Blume–Emery–Griffiths model on the 1/5-depleted square lattice, with J₁, J₁′, J₂′, K₁ and D

The infinite 1/5-depleted square lattice consists of the integer points (x, y) with x + 2y not divisible by 5, with metric R² = x² + y². Each site has a spin S = 0 or ±1, and H = Σ J SᵢSⱼ + Σ K Sᵢ²Sⱼ² + Σ D Sᵢ², counting each pair once, with couplings labelled by symmetry class.

class | R² | example | pairs per site
1 | 1 | (1,0) to (2,0) | 1
1′ | 1 | (0,1) to (1,1) | 1/2
2′ | 2 | (1,0) to (2,1), ends share 2 class-1 neighbours | 1/2

Bound the ground-state energy per site, E₀, for (J₁, J₁′, J₂′, K₁, D) = (3, −2, 2, 3, 1), (3, 3, 1, 3, 1), (−3, 2, 1, −2, 1) and (3, 2, 1, −1, 1).

With spatial averages Q = ⟨S²⟩, C = ⟨SᵢSⱼ⟩ and X = ⟨Sᵢ²Sⱼ²⟩, the energy per site is E = J₁C₁ + (1/2)J₁′C₁′ + (1/2)J₂′C₂′ + K₁X₁ + DQ. An inequality that holds in every state of a small cluster can be averaged over all the cluster's symmetry images. That makes it a linear constraint on these moments in any configuration, periodic or not. Below, a, b, c, … are the values on a cluster's sites, in order, and brackets give the classes of their pairs. Each step adds a constraint that the last optimum violates, and minimizes E again. The steps were picked from a wider search, with the final certificate known.

For (3, −2, 2, 3, 1), E = Q + 3C₁ − C₁′ + C₂′ + 3X₁. Term by term, E ≥ −5 at the moments (Q, C₁, C₁′, C₂′, X₁) = (0, −1, 1, −1, 0).
On the pair a (0,1), b (1,1) [in class 1′], the integer N = a−b has ⟨N⟩ = 0 and ⟨N²⟩ = 2Q − 2C₁′, so N(N−1) ≥ 0 gives L₁ = Q − C₁′ ≥ 0. It was −1 at the last optimum; now linear programming gives E ≥ −4 at (0, −1, 0, −1, 0).
On (1,0), (2,0) [in class 1], ab + a²b² ≥ 0 in all 3² states, so L₂ = C₁ + X₁ ≥ 0. It was −1; now E ≥ −1 at (0, −1, 0, −1, 1).
On the right triangle a (1,0), b (2,0), c (1,1) [ab, ac in class 1; bc in 2′], b² + c² + ab + ac + 2bc ≥ 0 in all 3³ states, so L₃ = Q + C₁ + C₂′ ≥ 0. It was −2, but (1, 0, 1, −1, 0) still reaches −1.
On the sites of L₂, −a² − b² + a²b² ≥ −1 in all 3² states, so L₄ = 1 − 2Q + X₁ ≥ 0. It was −1; now E ≥ −1/2 at (1/2, 0, 1/2, −1/2, 0).
The certificate is E + 1/2 = L₁ + 2L₂ + L₃ + (1/2)L₄ + (1/2)X₁, in which no term is negative. From above, a search of periodic cells suggests S = −1 where 3x + y ≡ 2, 3 mod 10; S = +1 for 7, 8; otherwise S = 0 (8-site cell). Per cell SᵢSⱼ sums to 0 over 8, 2 over 4 and −2 over 4 pairs, which matches the optimum, so E₀ = −1/2.
Relative to the ordering energy (a uniformly random configuration’s energy minus this one’s), 2 + 1/2 = 5/2, the gap went 180%, 140%, 20%, 20%, 0, and dropping one constraint reopens it to 20% (L₁), 80% (L₂), 20% (L₃) or 20% (L₄). For general couplings the multipliers are −J₁′/2 on L₁, (2J₁ − J₂′)/2 on L₂, J₂′/2 on L₃, (J₂′ − J₁′ − 2D)/4 on L₄ and (J₁′ + J₂′ + 4K₁ + 2D − 4J₁)/4 on X₁. Varying J₂′ alone, the proof holds for 0 ≤ J₂′ ≤ 6. Below 0 the structure is beaten by S = −1 where 2x − y ≡ 1, 4 mod 5; otherwise S = +1 (4-site cell), with moments (1, −1, 1, 1, 1).

For (3, 3, 1, 3, 1), E = Q + 3C₁ + (3/2)C₁′ + (1/2)C₂′ + 3X₁. With L₁ to L₄, E ≥ −3/2 at (0, 0, −1, 0, 0).
On the sites of L₁, a² + b² + 2ab ≥ 0 in all 3² states, so L₅ = Q + C₁′ ≥ 0. It was −1; now E ≥ −1/2 at (1/2, 0, −1/2, −1/2, 0).
The certificate is E + 1/2 = (5/2)L₂ + (1/2)L₃ + (1/2)L₄ + (3/2)L₅. Take S = −1 where 2x − y ≡ 3 mod 5; S = +1 for 2; otherwise S = 0 (4-site cell). Per cell SᵢSⱼ sums to 0 over 4, −1 over 2 and −1 over 2 pairs, which matches the optimum, so E₀ = −1/2.
Relative to the ordering energy, 2 + 1/2 = 5/2, the gap went 40%, 0, and dropping one constraint reopens it to 100% (L₂), 20% (L₃), 20% (L₄) or 40% (L₅). For general couplings the multipliers are (2J₁ − J₂′)/2 on L₂, J₂′/2 on L₃, (J₁′ + J₂′ − 2D)/4 on L₄, J₁′/2 on L₅ and (J₂′ + 4K₁ + 2D − 4J₁ − J₁′)/4 on X₁. Varying D alone, the proof holds for 1 ≤ D ≤ 2. Above 2 the structure is beaten by S = 0 everywhere, with moments (0, 0, 0, 0, 0).

For (−3, 2, 1, −2, 1), E = Q − 3C₁ + C₁′ + (1/2)C₂′ − 2X₁. With L₁ to L₅, E ≥ −11/2 at (0, 1, 0, −1, 1).
On the sites of L₂, (a−b)(a−b−1) ≥ 0 gives L₆ = Q − C₁ ≥ 0. It was −1, but (1, 1, −1, −1, 1) still reaches −11/2.
On the sites of L₃, (2a−b−c)(2a−b−c−1) ≥ 0 gives L₇ = 3Q − 4C₁ + C₂′ ≥ 0. It was −2; now E ≥ −9/2 at (1, 1, −1, 1, 1).
The certificate is E + 9/2 = (1/2)L₇ + (1/2)(1 − Q) + (1 − C₁) + (1 + C₁′) + 2(1 − X₁). Take S = −1 where 3x + y ≡ 1, 2, 8, 9 mod 10; otherwise S = +1 (8-site cell). Per cell SᵢSⱼ sums to 8 over 8, −4 over 4 and 4 over 4 pairs, which matches the optimum, so E₀ = −9/2.
Relative to the ordering energy, −2/9 + 9/2 = 77/18, the gap went 23%, 23%, 0, and dropping one constraint reopens it to 23% (L₇). As C₂′ = 1 + L₇ + 3(1 − Q) − 4(1 − C₁), and C₂′ ≤ 1 always, any configuration within ε of E₀ has 1 − 4ε ≤ C₂′ ≤ 1.

For (3, 2, 1, −1, 1), E = Q + 3C₁ + C₁′ + (1/2)C₂′ − X₁. With L₁ to L₇, E ≥ −4 at (1, −1, −1, 0, 1).
On the sites of L₃, a² + b² + ab + ac + bc − a²b² ≥ 0 in all 3³ states, so L₈ = 2Q + 2C₁ + C₂′ − X₁ ≥ 0. It was −1; now E ≥ −7/2 at (1, −1, −1, 1, 1).
The certificate is E + 7/2 = (1/2)L₈ + 2(1 + C₁) + (1 + C₁′) + (1/2)(1 − X₁). Take S = −1 where x + y ≡ 0 mod 2; otherwise S = +1 (8-site cell). Per cell SᵢSⱼ sums to −8 over 8, −4 over 4 and 4 over 4 pairs, which matches the optimum, so E₀ = −7/2.
Relative to the ordering energy, 2/9 + 7/2 = 67/18, the gap went 13%, 0, and dropping one constraint reopens it to 13% (L₈). The simpler choice of S = −1 where 2x − y ≡ 1, 4 mod 5; otherwise S = +1 (4-site cell) has moments (1, −1, 1, 1, 1), so the certificate's nonzero term is 1 + C₁′ = 2, and it lies 2 above the lower bound.

The searches whose results were kept took 0.1 s.